Two-electron density-matrix bounds for phosphine oxide (H₃PO), (8e, 8o)

The model geometry is C3v, with these bond lengths in Å: P–O 1.49; each P–H 1.42. Angle: H1–P–H2 100°. H is the Coulomb Hamiltonian of 8 electrons in the 8 natural orbitals of a ¹A′ CASSCF/cc-pVDZ solution, with 9 inner orbitals (7 a′, 2 a″) kept full. This finite model is defined by its integrals in double precision, and its lower bounds say nothing about the continuum.

Orbitals (Cs labels; main atomic weights; outer means beyond the valence shells):
1 (a′): σ(P–O, P–H); P 3s 45%, H2/H3 1s 21%, O 2p 12%
2 (a′): σ(P–O, P–H1); O 2p 39%, P 3p 38%
3 (a″): σ(P–H2, P–H3); H2/H3 1s 59%, P 3p 35%
4 (a′): σ(P–O, P–H); O 2p 26%, H2/H3 1s 25%, H1 1s 24%
5 (a′): σ*(P–O, P–H); H2/H3 1s 39%, P 3s 35%
6 (a′): σ*(P–H1); P 3p 45%, H1 1s 39%
7 (a″): σ*(P–H2, P–H3); P 3p 43%, H2/H3 1s 39%, non-valence 12%
8 (a′): partly outer

The determinant Φ with occupations |22220000⟩ lies at −417.3209 hartree. E is H's lowest singlet eigenvalue, in millihartree (mEh) from there, and −E will be called the correlation energy. How closely does each positivity condition bound E, and what does it forbid?

Energy bounds are rounded outwards (lower ones down, upper ones up). The gaps and percentages that follow come from the printed numbers, and are rounded down where marked ≥.

⟨H⟩ is linear in the one- and two-electron density matrices (the moments), so its minimum under conditions that every state obeys is a lower bound, here certified in interval arithmetic. The minimizing moments are called the optimum. With annihilators a, occupations n = a†a and their total N, ⟨B†B⟩ ≥ 0 for any linear combination B of monomials aa (D), a†a† (Q) or a†a (G). For aaa (T1) or a†aa (T2), the three-electron terms cancel in ⟨B†B + BB†⟩ ≥ 0. The moments are spin-invariant, and obey the sum rules ⟨X(N − 8)⟩ = ⟨XS_z⟩ = 0 for X = 1 or a†a. So the 8 electrons form 10 singlet and 18 triplet pairs, as do the 8 holes. The 616 distinct moments fill blocks of these sizes.
operators | A′ | A″
D, Q, spin 0 | 24 | 12
D, Q, spin 1 | 16 | 12
G, spin 0 | 40 | 24
G, spin 1 | 40 | 24
T1, spin 1/2 | 94 | 74
T1, spin 3/2 | 26 | 30
T2, spin 1/2 | 288 | 224
T2, spin 3/2 | 120 | 104

H couples Φ by V = 84 mEh to a function with occupations |22111010⟩ that lies Δ = 1587 above it, so those two alone reach about Δ/2 − √(V² + Δ²/4) = −4.4. Full CI (924 ¹A′ functions) gives a state Ψ with the leading weights |22220000⟩ 0.961, |22111010⟩ 0.0039, |12121010⟩ 0.0031, |22020020⟩ 0.0030, |22022000⟩ 0.0025, |21210101⟩ 0.0023 and occupations 1.987, 1.980, 1.977, 1.976, 0.030, 0.021, 0.017, 0.012. Ψ proves E ≤ −63.7210 and is numerically exact, so a lower bound's gap to that is its own slack. Among cheaper upper bounds, CISD (87 functions) gives −61.87, CISDT (299 functions) gives −62.08 and CISDTQ (625 functions) gives −63.7026.

In the ladder, Pauli caps each spin orbital at one electron. An eigenvalue is the least value of a condition's mean square over B with coefficients of norm 1, and the last column has those below −10⁻⁵ of the next two conditions, at each optimum.
conditions | E ≥ | gap | gap over −E | seconds | eigenvalues
D | −2945 | 2881.279 | 4522% | 0.2 | Q −3.0, G −12
D+Pauli | −1892 | 1828.279 | 2869% | 0.2 | Q −1.0, G −5.6
DQ | −148.1 | 84.379 | 132% | 0.3 | G −0.32, T1 −0.059
DG | −73.60 | 9.879 | 16% | 0.4 | Q −0.019, T1 −0.017
DQG | −71.53 | 7.809 | 12% | 0.4 | T1 −0.0056, T2 −0.0083
DQG+T1 | −65.101 | 1.380 | 2.2% | 0.8 | T2 −0.0016
DQG+T2 | −63.7710 | 0.0500 | 0.078% | 5.5 | –
DQG+T1+T2 | −63.7710 | 0.0500 | 0.078% | 5.9 | –

D alone lets orbital 1 [σ(P–O, P–H)] hold 3.85 electrons, and Pauli closes 37% of the D gap.

The D+Pauli optimum violates Q, for example on orbitals 1 [σ(P–O, P–H)] and 2 [σ(P–O, P–H1)]. Take B₁ = a†₂↑a†₂↓ and B₂ = a†₁↑a†₁↓.
rounded mean of | Ψ | D+Pauli
B₁†B₁ = (1−n₂↑)(1−n₂↓) = 1 − n₂↑ − n₂↓ + n₂↑n₂↓ | 0.005 | 0.918
B₂†B₂ = (1−n₁↑)(1−n₁↓) = 1 − n₁↑ − n₁↓ + n₁↑n₁↓ | 0.002 | 0.577
B₁†B₂ = a₂↓a₂↑a†₁↑a†₁↓ = a†₁↑a†₁↓a₂↓a₂↑ | 0.002 | −1.670
In the last column the cross term's size exceeds the Cauchy–Schwarz limit √(0.918×0.577) = 0.728. For B = B₁ + B₂, ⟨B†B⟩ = 0.918 + 0.577 − 2×1.670 = −1.845, against 0.011 in Ψ. In all, Q closes 95% of the D+Pauli gap. Imposing this 2×2 block alone gives E ≥ −1884, or 0.5% of the gain from Q. All of Q on these 2 orbitals gives E ≥ −1851, or 2.4% of that gain.

The DQ optimum violates G, for example on orbitals 2 [σ(P–O, P–H1)] and 4 [σ(P–O, P–H)]. Take B₁ = a†₄↑a₂↓ and B₂ = a†₂↑a₄↓.
rounded mean of | Ψ | DQ
B₁†B₁ = n₂↓(1−n₄↑) = n₂↓ − n₂↓n₄↑ | 0.009 | −0.003
B₂†B₂ = (1−n₂↑)n₄↓ = n₄↓ − n₂↑n₄↓ | 0.007 | −0.004
B₁†B₂ = a†₂↓a₄↑a†₂↑a₄↓ = −a†₂↑a†₂↓a₄↓a₄↑ | −0.004 | −0.012
The last column's −0.004 for B₂ is already impossible, and the cross term makes it worse. For B = B₁ + B₂, ⟨B†B⟩ = −0.003 − 0.004 − 2×0.012 = −0.031, against 0.008 in Ψ. In all, G closes 91% of the DQ gap. Imposing this 2×2 block alone gives E ≥ −145.9, or 2.9% of the gain from G. All of G on these 2 orbitals gives E ≥ −144.1, or 5.2% of that gain.

The DG optimum violates Q, for example on orbitals 3 [σ(P–H2, P–H3)], 4 [σ(P–O, P–H)] and 5 [σ*(P–O, P–H)]. Take B₁ = a†₅↑a†₅↓, B₂ = a†₃↑a†₃↓ and B₃ = a†₄↑a†₄↓.
rounded mean of | Ψ | DG
B₁†B₁ = (1−n₅↑)(1−n₅↓) = 1 − n₅↑ − n₅↓ + n₅↑n₅↓ | 0.9770 | 0.9763
B₂†B₂ = (1−n₃↑)(1−n₃↓) = 1 − n₃↑ − n₃↓ + n₃↑n₃↓ | 0.0069 | 0.0058
B₃†B₃ = (1−n₄↑)(1−n₄↓) = 1 − n₄↑ − n₄↓ + n₄↑n₄↓ | 0.0047 | 0.0015
B₁†B₂ = a₅↓a₅↑a†₃↑a†₃↓ = a†₃↑a†₃↓a₅↓a₅↑ | −0.0502 | −0.0530
B₁†B₃ = a₅↓a₅↑a†₄↑a†₄↓ = a†₄↑a†₄↓a₅↓a₅↑ | −0.0415 | −0.0389
B₂†B₃ = a₃↓a₃↑a†₄↑a†₄↓ = a†₄↑a†₄↓a₃↓a₃↑ | 0.0033 | −0.0032
For B = B₁ + 6B₂ + 8B₃, the last column gives ⟨B†B⟩ = 0.9763 + 36×0.0058 + 64×0.0015 − 12×0.0530 − 16×0.0389 − 96×0.0032 = −0.2845, against 0.5766 in Ψ. In all, Q closes 21% of the DG gap. Imposing this 3×3 block alone gives E ≥ −73.58, or 1.0% of the gain from Q. All of Q on these 3 orbitals gives E ≥ −73.58, or 1.0% of that gain.

The DQG optimum violates T1, for example on orbitals 3 [σ(P–H2, P–H3)], 5 [σ*(P–O, P–H)] and 7 [σ*(P–H2, P–H3)]. Take B₁ = a₇↑a₅↓a₅↑ and B₂ = a₇↑a₃↓a₃↑ (braces are anticommutators).
rounded mean of | Ψ | DQG
{B₁†, B₁} = n₅↑n₅↓n₇↑ + (1−n₅↑)(1−n₅↓)(1−n₇↑) = 1 − n₅↑ − n₅↓ − n₇↑ + n₅↑n₅↓ + n₅↑n₇↑ + n₅↓n₇↑ | 0.9723 | 0.9768
{B₂†, B₂} = n₃↑n₃↓n₇↑ + (1−n₃↑)(1−n₃↓)(1−n₇↑) | 0.0046 | 0.0025
{B₁†, B₂} = [n₇↑ + (1−n₇↑)]a†₅↑a†₅↓a₃↓a₃↑ = a†₅↑a†₅↓a₃↓a₃↑ | −0.0502 | −0.0603
In the last column the cross term's size exceeds the Cauchy–Schwarz limit √(0.9768×0.0025) = 0.0494. For B = B₁ + 12B₂, ⟨B†B + BB†⟩ = 0.9768 + 144×0.0025 − 24×0.0603 = −0.1104, against 0.4299 in Ψ. In all, T1 closes 82% of the DQG gap. Imposing this 2×2 block alone gives E ≥ −71.47, or 0.9% of the gain from T1. All of T1 on these 3 orbitals gives E ≥ −71.46, or 1.1% of that gain.

The DQG optimum violates T2, for example on orbitals 1 [σ(P–O, P–H)] and 5 [σ*(P–O, P–H)]. For B = a†₁↓a₅↑a₁↑, {B†, B} = n₁↑(1−n₁↓)n₅↑ + (1−n₁↑)n₁↓(1−n₅↑) = n₁↓ − n₁↑n₁↓ + n₁↑n₅↑ − n₁↓n₅↑ has the mean 0.0038 in Ψ, but −0.0007 in that optimum. In all, T2 closes 99.4% of the DQG gap. Imposing this inequality alone gives E ≥ −71.51, or 0.3% of the gain from T2. All of T2 on these 2 orbitals gives E ≥ −71.50, or 0.4% of that gain.

The DQG+T1 optimum violates T2, for example on orbitals 1 [σ(P–O, P–H)], 2 [σ(P–O, P–H1)], 3 [σ(P–H2, P–H3)], 4 [σ(P–O, P–H)] and 5 [σ*(P–O, P–H)]. Take B₁ = a†₅↓a₅↑a₁↑, B₂ = a†₄↓a₄↑a₁↑, B₃ = a†₂↓a₂↑a₁↑ and B₄ = a†₃↓a₃↑a₁↑.
rounded mean of | Ψ | DQG+T1
{B₁†, B₁} = n₁↑n₅↑(1−n₅↓) + (1−n₁↑)(1−n₅↑)n₅↓ = n₅↓ + n₁↑n₅↑ − n₁↑n₅↓ − n₅↑n₅↓ | 0.006991 | 0.005690
{B₂†, B₂} = n₁↑n₄↑(1−n₄↓) + (1−n₁↑)(1−n₄↑)n₄↓ | 0.005902 | 0.004669
{B₃†, B₃} = n₁↑n₂↑(1−n₂↓) + (1−n₁↑)(1−n₂↑)n₂↓ | 0.003449 | 0.002682
{B₄†, B₄} = n₁↑n₃↑(1−n₃↓) + (1−n₁↑)(1−n₃↑)n₃↓ | 0.002714 | 0.002389
{B₁†, B₂} = [n₁↑ + (1−n₁↑)]a†₄↓a†₅↑a₅↓a₄↑ = a†₄↓a†₅↑a₅↓a₄↑ | 0.000211 | 0.000226
{B₁†, B₃} = [n₁↑ + (1−n₁↑)]a†₂↓a†₅↑a₅↓a₂↑ = a†₂↓a†₅↑a₅↓a₂↑ | 0.000056 | 0.000196
{B₁†, B₄} = [n₁↑ + (1−n₁↑)]a†₃↓a†₅↑a₅↓a₃↑ = a†₃↓a†₅↑a₅↓a₃↑ | 0.000435 | 0.000800
{B₂†, B₃} = [n₁↑ + (1−n₁↑)]a†₂↓a†₄↑a₄↓a₂↑ = a†₂↓a†₄↑a₄↓a₂↑ | −0.003226 | −0.002570
{B₂†, B₄} = [n₁↑ + (1−n₁↑)]a†₃↓a†₄↑a₄↓a₃↑ = a†₃↓a†₄↑a₄↓a₃↑ | −0.002485 | −0.002164
{B₃†, B₄} = [n₁↑ + (1−n₁↑)]a†₂↑a†₃↓a₃↑a₂↓ = a†₂↑a†₃↓a₃↑a₂↓ | −0.000074 | −0.000141
For B = B₁ − 3B₂ − 3B₃ − 3B₄, the last column gives ⟨B†B + BB†⟩ = 0.005690 + 9×0.004669 + 9×0.002682 + 9×0.002389 − 6×0.000226 − 6×0.000196 − 6×0.000800 − 18×0.002570 − 18×0.002164 − 18×0.000141 = −0.001732, against 0.007234 in Ψ. In all, T2 closes 96% of the DQG+T1 gap. Imposing this 4×4 block alone gives E ≥ −65.096, or 0.4% of the gain from T2. All of T2 on these 5 orbitals gives E ≥ −65.053, or 3.6% of that gain.

The optima's moments, here and above, are uncertified. In this selection, n with no arrow counts both spins, and S is an orbital's spin.
rounded mean of | Ψ | DQG+T1+T2 | DQG+T1 | DQG | DQ
n₁ | 1.987 | 1.987 | 1.986 | 1.982 | 1.967
n₂ | 1.980 | 1.980 | 1.980 | 1.979 | 1.968
n₃ | 1.977 | 1.977 | 1.977 | 1.976 | 1.964
n₄ | 1.976 | 1.976 | 1.975 | 1.974 | 1.965
n₅ | 0.030 | 0.030 | 0.031 | 0.031 | 0.035
n₆ | 0.021 | 0.021 | 0.022 | 0.023 | 0.035
n₇ | 0.017 | 0.017 | 0.018 | 0.021 | 0.036
n₈ | 0.012 | 0.012 | 0.012 | 0.015 | 0.030
a†₇↑a†₇↓a₃↓a₃↑ | −0.056 | −0.056 | −0.056 | −0.062 | −0.138
a†₅↑a†₅↓a₃↓a₃↑ | −0.050 | −0.050 | −0.052 | −0.060 | −0.057
a†₆↑a†₆↓a₂↓a₂↑ | −0.048 | −0.048 | −0.048 | −0.052 | −0.086
S₅·S₇ | −0.005 | −0.005 | −0.005 | −0.005 | 0.000
S₂·S₄ | −0.005 | −0.005 | −0.004 | −0.004 | −0.003

So −63.7710 ≤ E ≤ −63.7210. CISD provably holds at least 61.87/71.53 ≥ 86.4% of the correlation energy by DQG, and 61.87/63.7710 ≥ 97.0% by DQG+T1+T2.